Frustrating spins 3/2 on a 6-site fragment of the triangular lattice

All 6 sites have spin s = 3/2. H = Σ J Sᵢ·Sⱼ over 7 bonds:
J = 1 on 1–2, 2–4, 3–4, 4–5, 4–6
J = x on 2–5, 3–6
As x rises from 0, bound the first point x* at which the ground state's total spin changes.

Bounds are rounded outwards (lower ones down, upper ones up), and the intercepts and slopes of the states' lines are rounded up. Percentages come from the printed bounds.

Write H = A + xB. For x ≤ 0, Lieb–Mattis applies to the sublattices {1,4} and {2,3,5,6}, of spins 2×3/2 = 3 and 4×3/2 = 6, so S = 3. Let E be the lowest energy with S = 3, and F that of the other 9 sectors. Certified diagonalization (<0.1 s) gives, at x = 0:
S | multiplets | energy ≥ | slope ⟨B⟩ ≤
0 | 34 | −9.182 | −1.629
1 | 90 | −10.624 | −0.734
2 | 120 | −12.087 | 1.231
3 | 120 | −13.561 | 4.216
4 | 96 | −12.638 | 4.007
5 | 64 | −11.030 | 4.107
6 | 35 | −8.459 | 4.476
The 3 sectors left out have energy ≥ −2.961.

Split B into solvable pieces:
  S₂·S₅ ≥ −(3/2)×(3/2 + 1) = −3.75
  S₃·S₆ ≥ −(3/2)×(3/2 + 1) = −3.75
So B ≥ −3.75 − 3.75 = −7.5. By Weyl, F ≥ −12.638 − 7.5x while E's state at x = 0 gives E ≤ −13.56 + 4.216x, so x* ≥ 0.922/11.716 ≥ 0.0786.

E and F are concave, so they lie above their chords and below their states' lines ⟨A⟩ + x⟨B⟩. The spin holds while one of E's lines is under F's chords, and has changed once one of F's lines is under E's chords. A coarse scan first finds the spin changed at x = 0.5, so start there.
x = 0.5: E ≥ −11.619 with line −13.23 + 3.226x, and F ≥ −11.631 (S = 2) with line −11.761 + 0.263x.
  −13.23 + 3.226x minus F's chord is −0.592 at 0 and 0.014 at 0.5, so x* ≥ 0.5×0.592/0.606 ≥ 0.4884.
  −11.761 + 0.263x minus E's chord is 1.8 at 0 and −0.0105 at 0.5, so x* ≤ 0.5×1.8/1.8105 ≤ 0.4972.
x = 0.495: E ≥ −11.6346 with line −13.2428 + 3.2493x, and F ≥ −11.6321 (S = 2) with line −11.7739 + 0.2867x.
  [0, 0.495] is safe: at worst, at 0.495, −11.634 < −11.633.
  −13.2428 + 3.2493x minus F's chord is −0.0022965 at 0.495 and 0.01285 at 0.5, so x* ≥ 0.495 + 0.005×0.0022965/0.0151465 ≥ 0.4957.
  −11.7739 + 0.2867x minus E's chord is 0.0026165 at 0.495 and −0.01155 at 0.5, so x* ≤ 0.495 + 0.005×0.0026165/0.0141665 ≤ 0.4960.

So 0.4957 ≤ x* ≤ 0.4960. The width is 0.061% of the lower end, and Weyl's bound reached 16% of that end. To first order in x, S = 2 would cross at (−12.087 + 13.561)/(4.216 − 1.231) ≈ 0.494. Classical spins start to cant near 0.500. Further diagonalization finds a ground state with S = 2 at x = 0.497 and 0.5; S = 1 at x = 1, 1.5 and 2; S = 2 at x = 3; S = 1 at x = 5; S = 0 at x = 10.